A two-dimensional exciton moving across a magnetic field

An electron and a hole with mass ratio m_h/m_e = 7 have pseudomomentum K = 2.5 across a field B = 10, which puts their guiding centres K/B = 0.25 apart. In units with reduced mass and Coulomb coupling 1, their relative motion has H = ½(p + A)² + 5.46875(x − 0.25)² + 5.46875y² − 1/r, with A = (−3.75y, 3.75x). Enclose E, the lowest level, in the 2D continuum.

Bounds, including intermediate ones, are rounded outwards (lower ones down, upper ones up), and each ε up to which W ≥ 0 is proved is rounded down. Gaps and percentages come from the printed numbers.

Expanded, H = H₀ − 1/r with H₀ = ½p² + 12.5r² − (175/64)x + 3.75L_z + 175/512. Its normal modes have Ω⁴ − 78.125Ω² + 30625/256 = 0, or Ω = 1.25 and 8.75. So its spectrum starts at E₀ = 5.

By the diamagnetic inequality, 0.335(p + A)² − 1/r ≥ −2/0.67. The rest of H is at least 2.267, so E ≥ −0.719. Giving 0.175p² to the attraction puts its level n = 1/2 at −2/0.35. Then H₀ − 0.175p² has Ω⁴ − 60.625Ω² + 1225/256 = 0, or Ω = 0.2811 and 7.781; and a classical minimum of −0.7690, so it's at least 3.262. Together, E ≥ −2.453. From above, the trial function e^(−λr) with n, m = 1/2, 0 has ⟨H⟩ = 0.5λ² − 2λ + 175/512 + 18.75/λ², and λ = 3.2 gives E ≤ 0.893.

To prove E ≥ ε, show that H − ε has no negative eigenvalue. For a share t of the kinetic energy, write H − ε = [t(p² + λ²)/2 − 1/r] + W. The bracket is diagonal in the Sturmians, which are Coulomb functions with the common exponent λ and ⟨1/r⟩ = 1. Its entries are tλn − 1, with n = radial nodes + |m| + ½, so only the first few are negative. If W ≥ 0, then W ≥ WP(PWP)⁻¹PW for any projector P (Aronszajn), and with P on a few Sturmians that leaves a finite matrix. For one function φ, with w = ⟨s, Wφ⟩ on each Sturmian s, the determinant changes sign, so that one negative eigenvalue is lifted, if ⟨φ, Wφ⟩ + Σw²/(tλn − 1) < 0. Sturmians left out of a table have w = 0.

Take t = 0.297, λ = 5 and ε = 0.05. Then H₀ − 0.1485p² has Ω⁴ − 63.275Ω² + 12.33766 = 0, or Ω = 0.44225 and 7.9423; and a classical minimum of −0.40642, so it's at least 3.7858. That is at least ε + tλ²/2 = 3.7625, so W ≥ 0. For the single Sturmian φ with n, m = 1/2, 0, which L_z annihilates,
  Wφ = [1.7575/r − 12.208203125 + 12.5r² − (175/64)x]φ.
The table has each operator's element between s and φ at λ = 1. By scaling, w is their sum with the weights −12.208203125/5 ≈ −2.4416, 12.5/5³ = 0.1 and −2.734375/5² ≈ −0.10938, plus 1.7575 for s = φ.
s (n, m) | overlap | r² | x | w | tλn − 1 | w²/(tλn − 1)
1/2, 0 | 1/2 | 3/4 | 0 | 0.6117 | −0.2575 | −1.453
3/2, 0 | −1/2 | −9/4 | 0 | 0.9958 | 1.2275 | 0.8078
3/2, 1 | 0 | 0 | 3√2/8 | −0.05801 | 1.2275 | 0.0027
3/2, −1 | 0 | 0 | 3√2/8 | −0.05801 | 1.2275 | 0.0027
5/2, 0 | 0 | 9/4 | 0 | 0.2250 | 2.7125 | 0.01866
5/2, 1 | 0 | 0 | −√6/8 | 0.03349 | 2.7125 | 4.1e-4
5/2, −1 | 0 | 0 | −√6/8 | 0.03349 | 2.7125 | 4.1e-4
7/2, 0 | 0 | −3/4 | 0 | −0.07500 | 4.1975 | 0.0013
The last column and ⟨φ, Wφ⟩ = 0.6117 add up to −0.0073 < 0. That lifts the bracket's only negative entry, so E ≥ 0.05.

A mixture φ = Σ c·s does better, at t = 0.13, λ = 8 and ε = 0.35. Then H₀ − 0.065p² has Ω⁴ − 71.625Ω² + 15129/256 = 0, or Ω = 0.91369 and 8.4137; and a classical minimum of −0.081281, so it's at least 4.5824. That covers ε + tλ²/2 = 4.51. With ⟨X⟩ for ⟨s, Xφ⟩ at λ = 8,
  w = ⟨s, Wφ⟩ = 6.96·n·c − 32.008203125⟨1⟩ + 12.5⟨r²⟩ − 2.734375⟨x⟩, as L_z annihilates φ.
s (n, m) | c | ⟨1⟩ | ⟨r²⟩ | ⟨x⟩ | w | tλn − 1 | w²/(tλn − 1)
1/2, 0 | 10 | 0.87500 | 0.036621 | 0 | 7.2506 | −0.48 | −109.52
3/2, 0 | −4 | −1.5000 | −0.15088 | 0 | 4.3663 | 0.56 | 34.044
3/2, 1 | 0 | 0 | 0 | 0.20716 | −0.56645 | 0.56 | 0.57297
3/2, −1 | 0 | 0 | 0 | 0.20716 | −0.56645 | 0.56 | 0.57297
5/2, 0 | 1 | 0.81250 | 0.24756 | 0 | −5.5122 | 1.6 | 18.990
5/2, 1 | 0 | 0 | 0 | −0.25356 | 0.69333 | 1.6 | 0.300
5/2, −1 | 0 | 0 | 0 | −0.25356 | 0.69333 | 1.6 | 0.300
7/2, 0 | 0 | −0.18750 | −0.20361 | 0 | 3.4564 | 2.64 | 4.5253
7/2, 1 | 0 | 0 | 0 | 0.12855 | −0.35150 | 2.64 | 0.0468
7/2, −1 | 0 | 0 | 0 | 0.12855 | −0.35150 | 2.64 | 0.0468
9/2, 0 | 0 | 0 | 0.084961 | 0 | 1.0620 | 3.68 | 0.306
9/2, 1 | 0 | 0 | 0 | −0.026204 | 0.071652 | 3.68 | 0.00140
9/2, −1 | 0 | 0 | 0 | −0.026204 | 0.071652 | 3.68 | 0.00140
11/2, 0 | 0 | 0 | −0.014648 | 0 | −0.18310 | 4.72 | 0.00710
Here Σ cw = 49.53 and the last column sums to −49.81. Their total is negative, so E ≥ 0.35.

Now P takes all Sturmians with n ≤ N. The upper bound is Rayleigh–Ritz's in the same shells, with its own λ, and both are checked in interval arithmetic.
N | functions | λ | t | lower | upper | gap/binding | seconds, given λ
1/2 | 1 | 5 | 0.297 | 0.06 | 0.93 | 0.19 | 0.02
3/2 | 4 | 5.5 | 0.246 | 0.367 | 0.539 | 0.038 | 0.02
5/2 | 9 | 4 | 0.35 | 0.389 | 0.484 | 0.021 | 0.01
9/2 | 25 | 6 | 0.21 | 0.4446 | 0.44943 | 0.0011 | 0.02
13/2 | 49 | 8 | 0.1292 | 0.44825 | 0.448495 | 5.4e-5 | 0.04
19/2 | 100 | 8 | 0.1292 | 0.4484516 | 0.4484554 | 8.3e-7 | 0.07
The binding energy obeys 4.5515446 ≤ E₀ − E ≤ 4.5515484, and relative gaps use its lower end. The earlier lower bounds fall short of the best upper one by 26% (diamagnetic inequality), 64% (shared kinetic energy), 8.8% (one-function projection) and 2.2% (mixture).

Perturbation theory from −2 adds 2575/512 at first order, and −24.26 (|m| = 0) and −0.6133 (|m| = 1) at second order. Its total, −21.8, is below the best lower bound by 489% of the binding energy.

Keeping only the lowest angular momenta, at N = 13/2 and the same λ, with t searched afresh:
max abs(m) | its weight in ψ at N = 19/2 (uncertified) | lower | upper
0 | 0.9835 | 0.411 | 0.527
1 | 0.0162 | 0.44800 | 0.4502
2 | 2.9e-4 | 0.44822 | 0.448535
3 | 5.7e-6 | 0.44824 | 0.448496
4 | 1.1e-7 | 0.44825 | 0.448495

At N = 13/2 and λ = 8, a small t leaves more Sturmians with tλn < 1, and a large t makes W ≥ 0 fail sooner:
t | 1/(tλ) | W ≥ 0 is proved up to ε = | lower
0.01 | 12.5 | 4.650 | none found
0.03 | 4.17 | 3.950 | 0.4459
0.07 | 1.79 | 2.545 | 0.44784
0.1292 | 0.967 | 0.450 | 0.44825
0.25 | 0.500 | −3.927 | −3.93

The best Ritz function's moments (uncertified), with the first trial's in brackets, are ⟨1/r⟩ ≈ 5.73 (6.40), ⟨x²⟩ ≈ 0.0679 (0.0732), ⟨y²⟩ ≈ 0.0625 (0.0732), ⟨x⟩ ≈ 0.0582 (0) and ⟨L_z⟩ ≈ −0.0134 (0).

Varying K/B, which leaves E₀ the same:
K/B | binding at least | at most
0.025 | 4.8125 | 4.8126
0.15 | 4.7199 | 4.7200
0.25 | 4.5515 | 4.5516
0.325 | 4.3712 | 4.3713

The lowest level of H + gx is concave in g, and its slope is the mean ⟨x⟩. So the chords between lower bounds at ±g and E ≤ 0.4484554 enclose that mean.
g | lower at g | lower at −g | mean ≥ | ≤
0.8 | 0.4878413 | 0.3944628 | 0.049 | 0.068
0.08 | 0.4530330 | 0.4437242 | 0.0572 | 0.0592
0.008 | 0.4489165 | 0.4479850 | 0.0576 | 0.0588
The exciton's velocity is dE/dK = 35/32·(0.25 − ⟨x⟩), so 0.2091 ≤ dE/dK ≤ 0.2105, against 35/128 without the field.